Lehmann's and Ritz's bounds from two functions for a well between two plateaus

(a) A particle on the line has H = −d²/dx² + V with V = 12 tanh⁴x + (1/4) tanh²x − tanh x (ħ²/2m = 1). E₀ < E₁ < … are its levels. Enclose E₀ and E₁ with 2 × 2 matrices.
(b) As in (a), with V = 36 tanh⁴x + (1/4) tanh²x − tanh x.

Bounds, including those on roots, are rounded outwards (lower ones down, upper ones up). Percentage gaps come from the rounded numbers as printed.

(a) Put t = tanh x ∈ (−1, 1), so that t′ = 1 − t² and V = 12t⁴ + t²/4 − t, which tends to 53/4 on the left and 45/4 on the right.

Let E₂ mean the edge of the continuum if there is no third level. The Rosen–Morse potential V₀ = 130t²/9 − 10t/9 has levels eₙ = 130/9 − (10/3 − n)² − (25/81)/(10/3 − n)² while 10/3 − n > √5/3, and a continuum from 40/3. Since
  V − V₀ + 22/5 = 12t⁴ − 511t²/36 + t/9 + 22/5 = 12(t² − 7/12)² + (t + 1)(11/36 − 7t/36) + 1/90 ≥ 0
min–max gives E₂ ≥ 1799/144 − 22/5 = 5827/720 > 8.

Put K = H − 8, and take χ₁ = φ = e^(x/2) sech²x and χ₂ = tφ. Then Kχ₁ = (12t⁴ − 23t²/4 + t − 25/4)φ and Kχ₂ = (12t⁵ − 47t³/4 + 2t² − t/4 − 1)φ. Averaging over the normalized φ², (n + 4)⟨tⁿ⁺¹⟩ = n⟨tⁿ⁻¹⟩ + ⟨tⁿ⟩, so ⟨t⟩ = 1/4, ⟨t²⟩ = 1/4, ⟨t³⟩ = 1/8, ⟨t⁴⟩ = 1/8, ⟨t⁵⟩ = 5/64, ⟨t⁶⟩ = 5/64, ⟨t⁷⟩ = 7/128, ⟨t⁸⟩ = 7/128, ⟨t⁹⟩ = 21/512 and ⟨t¹⁰⟩ = 21/512. Then
  A₁₁ = (χ₁, Kχ₁) = ⟨12t⁴ − 23t²/4 + t − 25/4⟩ = 3/2 − 23/16 + 1/4 − 25/4 = −95/16
  A₁₂ = (χ₁, Kχ₂) = ⟨12t⁵ − 47t³/4 + 2t² − t/4 − 1⟩ = 15/16 − 47/32 + 1/2 − 1/16 − 1 = −35/32
  A₂₂ = (χ₂, Kχ₂) = ⟨12t⁶ − 47t⁴/4 + 2t³ − t²/4 − t⟩ = 15/16 − 47/32 + 1/4 − 1/16 − 1/4 = −19/32
  B₁₁ = (Kχ₁, Kχ₁) = ⟨144t⁸ − 138t⁶ + 24t⁵ − 1871t⁴/16 − 23t³/2 + 583t²/8 − 25t/2 + 625/16⟩ = 63/8 − 345/32 + 15/8 − 1871/128 − 23/16 + 583/32 − 25/8 + 625/16 = 4745/128
  B₁₂ = (Kχ₁, Kχ₂) = ⟨144t⁹ − 210t⁷ + 36t⁶ − 167t⁵/16 − 141t⁴/4 + 615t³/8 − 7t² + 9t/16 + 25/4⟩ = 189/32 − 735/64 + 45/16 − 835/1024 − 141/32 + 615/64 − 7/4 + 9/64 + 25/4 = 6413/1024
  B₂₂ = (Kχ₂, Kχ₂) = ⟨144t¹⁰ − 282t⁸ + 48t⁷ + 2113t⁶/16 − 71t⁵ + 79t⁴/8 + 45t³/2 − 63t²/16 + t/2 + 1⟩ = 189/32 − 987/64 + 21/8 + 10565/1024 − 355/64 + 79/64 + 45/16 − 63/64 + 1/8 + 1 = 2117/1024
and the overlaps are S = [[1, 1/4], [1/4, 1/4]]. A is negative definite, with determinant 2385/1024.

Write E = 8 − s. Ritz's det(A + sS) = 0 is 192s² − 1568s + 2385 = 0, with roots of at least 6.145 and 2.021. Lehmann's det(B + sA) = 0 is 2442240s² − 21585920s + 39234751 = 0, with roots of at most 6.281 and 2.558. The latter is Ritz's method for 1/K on the vectors Kχ, and gives lower bounds on E₀ and E₁, since K has no third negative level.

So 1.719 ≤ E₀ ≤ 1.855 and 5.442 ≤ E₁ ≤ 5.979, gaps of 3.4% and 13% of the numerical spacing. The uncertified numerical values are 1.7717 and 5.7651.

(b) Put t = tanh x ∈ (−1, 1), so that t′ = 1 − t² and V = 36t⁴ + t²/4 − t, which tends to 149/4 on the left and 141/4 on the right.

The Rosen–Morse potential V₀ = 30t² − 5t/4 has levels eₙ = 30 − (5 − n)² − (25/64)/(5 − n)² while 5 − n > √10/4, and a continuum from 115/4. Since
  V − V₀ + 19/3 = 36t⁴ − 119t²/4 + t/4 + 19/3 = 36(t² − 5/12)² + (1/4)(t + 1/2)² + 1/48 ≥ 0
min–max gives E₂ ≥ 12071/576 − 19/3 = 8423/576 > 29/2.

Put K = H − 29/2, and take χ₁ = φ = (sech x)^(7/2) and χ₂ = tφ. Then Kχ₁ = (36t⁴ − 31t²/2 − t − 11)φ and Kχ₂ = (36t⁵ − 49t³/2 − t² − 2t)φ. Averaging over the normalized φ², (n + 7)⟨tⁿ⁺¹⟩ = n⟨tⁿ⁻¹⟩, so ⟨t⟩ = 0, ⟨t²⟩ = 1/8, ⟨t³⟩ = 0, ⟨t⁴⟩ = 3/80, ⟨t⁵⟩ = 0, ⟨t⁶⟩ = 1/64, ⟨t⁷⟩ = 0, ⟨t⁸⟩ = 1/128, ⟨t⁹⟩ = 0 and ⟨t¹⁰⟩ = 9/2048. Then
  A₁₁ = (χ₁, Kχ₁) = ⟨36t⁴ − 31t²/2 − t − 11⟩ = 27/20 − 31/16 − 11 = −927/80
  A₁₂ = (χ₁, Kχ₂) = ⟨36t⁵ − 49t³/2 − t² − 2t⟩ = −1/8
  A₂₂ = (χ₂, Kχ₂) = ⟨36t⁶ − 49t⁴/2 − t³ − 2t²⟩ = 9/16 − 147/160 − 1/4 = −97/160
  B₁₁ = (Kχ₁, Kχ₁) = ⟨1296t⁸ − 1116t⁶ − 72t⁵ − 2207t⁴/4 + 31t³ + 342t² + 22t + 121⟩ = 81/8 − 279/16 − 6621/320 + 171/4 + 121 = 43439/320
  B₁₂ = (Kχ₁, Kχ₂) = ⟨1296t⁹ − 1440t⁷ − 72t⁶ − 353t⁵/4 + 40t⁴ + 603t³/2 + 13t² + 22t⟩ = −9/8 + 3/2 + 13/8 = 2
  B₂₂ = (Kχ₂, Kχ₂) = ⟨1296t¹⁰ − 1764t⁸ − 72t⁷ + 1825t⁶/4 + 49t⁵ + 99t⁴ + 4t³ + 4t²⟩ = 729/128 − 441/32 + 1825/256 + 297/80 + 1/2 = 4167/1280
and the overlaps are S = [[1, 0], [0, 1/8]]. A is negative definite, with determinant 89719/12800.

Write E = 29/2 − s. Ritz's det(A + sS) = 0 is 1600s² − 26300s + 89719 = 0, with roots of at least 11.606 and 4.831. Lehmann's det(B + sA) = 0 is 2871008s² − 48955100s + 179371913 = 0, with roots of at most 11.722 and 5.331.

So 2.778 ≤ E₀ ≤ 2.894 and 9.169 ≤ E₁ ≤ 9.669, gaps of 1.7% and 7.4% of the numerical spacing. The uncertified numerical values are 2.8398 and 9.5557.